Closed-walk bounds for the Kitaev model on a modulated honeycomb lattice, K = (1, 3, 2)

Spins 1/2, with their three Pauli matrices Γ, sit on an infinite honeycomb lattice with a periodic pattern of couplings. Its 2D cell has four sites (A1, A2, B1, B2), and A2(−1,0) is A2 shifted by (−1,0) cells. Each cell's six bonds form three symmetry classes:
class 1, K₁ = 1: A1–A2, A1–A2(−1,0) (making chains)
class 2, K₂ = 3: B1–B2, B1–B2(−1,0) (making chains)
class 3, K₃ = 2: A1–B1, A2–B2(0,1) (making dimers)
A site uses a different Γ for each of its bonds in H = Σ K ΓᵢΓⱼ. Bound the ground-state energy per site, e, without assuming a flux sector.

Bounds are rounded outwards (lower ones down, upper ones up), and any percentage after “over” down. Gaps come from the printed bounds.

Kitaev's mapping turns H into free Majorana fermions with conserved bond signs uᵢⱼ = −uⱼᵢ = ±1. For the best signs, e = −⟨|ε|⟩/2, averaged over the eigenvalues ε of Mᵢⱼ = iKuᵢⱼ. Row sums show |ε| ≤ 8. The moments μₙ = ⟨εⁿ⟩ count closed walks, and odd loops cancel against their reverses. Let w₁, w₂, w₃, w₄ be the mean product of iu around these loops, from −1 (π flux) to 1:
w₁: A1–A2–A1(1,0)–B1(1,0)–B2–B1, two hexagons a cell
w₂: A1–B1–B2–B1(1,0)–A1(1,0)–A2–B2(0,1)–B1(0,1)–B2(−1,1)–A2(−1,0), two decagons a cell
w₃: A1–A2–A1(1,0)–A2(1,0)–A1(2,0)–B1(2,0)–B2(1,0)–B1(1,0)–B2–B1, two decagons a cell
w₄: A1–A2–A1(1,0)–B1(1,0)–B2(1,0)–A2(1,−1)–A1(1,−1)–A2(0,−1)–B2–B1, two decagons a cell
With ΣK² = 6 at A1 and 22 at B1,
  μ₂ = 14
  μ₄ = 422
  μ₆ = 15140 + 216w₁
  μ₈ = 578982 + 16128w₁
  μ₁₀ = 22878444 + 926640w₁ + 12960w₂ + 3240w₃ + 1440w₄

Cauchy–Schwarz gives e ≥ −√μ₂/2 ≥ −1.8709. An even polynomial that touches t = |ε| from above at 2 and 6 uses more:
  10944 + 3760t² − 92t⁴ + t⁶ − 12288t = (t − 2)²(t − 6)²(76 + 16t + t²) ≥ 0.
Averaging gives 12288⟨|ε|⟩ ≤ 39900 + 216w₁, which is at most 40116, at w₁ = 1. So e ≥ −3343/2048 > −1.6324.

For a trial sector, take u = 1 along each bond as listed, but −1 on A1–A2(−1,0) and B1–B2(−1,0), repeated in every cell. Then w₁ = 1, w₂ = 1, w₃ = 1 and w₄ = 1, and this sector has μ₄ = 422 and μ₆ = 15356. Hölder's inequality gives e ≤ −√(μ₂³/μ₄)/2 ≤ −1.2749, and polynomials under |ε| of degree 8, 12, 16 and 60 give −1.4553, −1.5270, −1.5539 and −1.5823. An uncertified band sum is −1.5834.

Any even polynomial above |ε| on [0, 8] bounds e from below once every loop is given its worst flux. A linear program picks one of each degree, and Sturm's theorem checks it. The last two columns describe the uncertified optimum, and like the gap they use the loop relations.
degree | loop types | e ≥ | with loop relations | relative gap to −1.5823 | touches at t | w₁, w₂, w₃, w₄
2 | 0 | −1.8709 | −1.8709 | 18% | 3.7 | –
4 | 0 | −1.7435 | −1.7435 | 10% | 3.1, 8.0 | –
6 | 1 | −1.6314 | −1.6314 | 3.1% | 2.1, 6.1 | 1
8 | 1 | −1.6195 | −1.6195 | 2.4% | 2.0, 5.9, 8.0 | 1
10 | 4 | −1.6018 | −1.6018 | 1.2% | 1.7, 4.6, 6.4 | 1, 1, 1, 1
12 | 6 | −1.5992 | −1.5989 | 1.0% | 1.6, 4.4, 6.4, 8.0 | 1, 1, 1, 1
14 | 17 | −1.5946 | −1.5933 | 0.70% | 1.5, 3.5, 5.6, 6.6 | 1, 1, 1, 1
16 | 29 | −1.5938 | −1.5920 | 0.61% | 1.4, 3.3, 5.4, 6.5, 8.0 | 1, 1, 1, 1
18 | 87 | −1.5925 | −1.5893 | 0.44% | 1.3, 2.7, 4.7, 6.0, 6.7 | 1, 1, 1, 1
The 6438 loop relations at degree 18 are among the linear inequalities that follow when two loops' signs fix that of a third.

The best lower bound is the table's entry for degree 18 with loop relations, from a separate polynomial that isn't printed. So −1.5893 ≤ e ≤ −1.5823. At degree 18 with the loop relations, w₁ ≤ 0.67 would force e ≥ −1.5821, so over 83% of those hexagons have zero flux; and w₂ ≤ 0.49 would force e ≥ −1.5821, so over 74% of those decagons have zero flux; and w₃ ≤ 0.46 would force e ≥ −1.5822, so over 73% of those decagons have zero flux. Only w₁, w₂ and w₃ were tested in this way.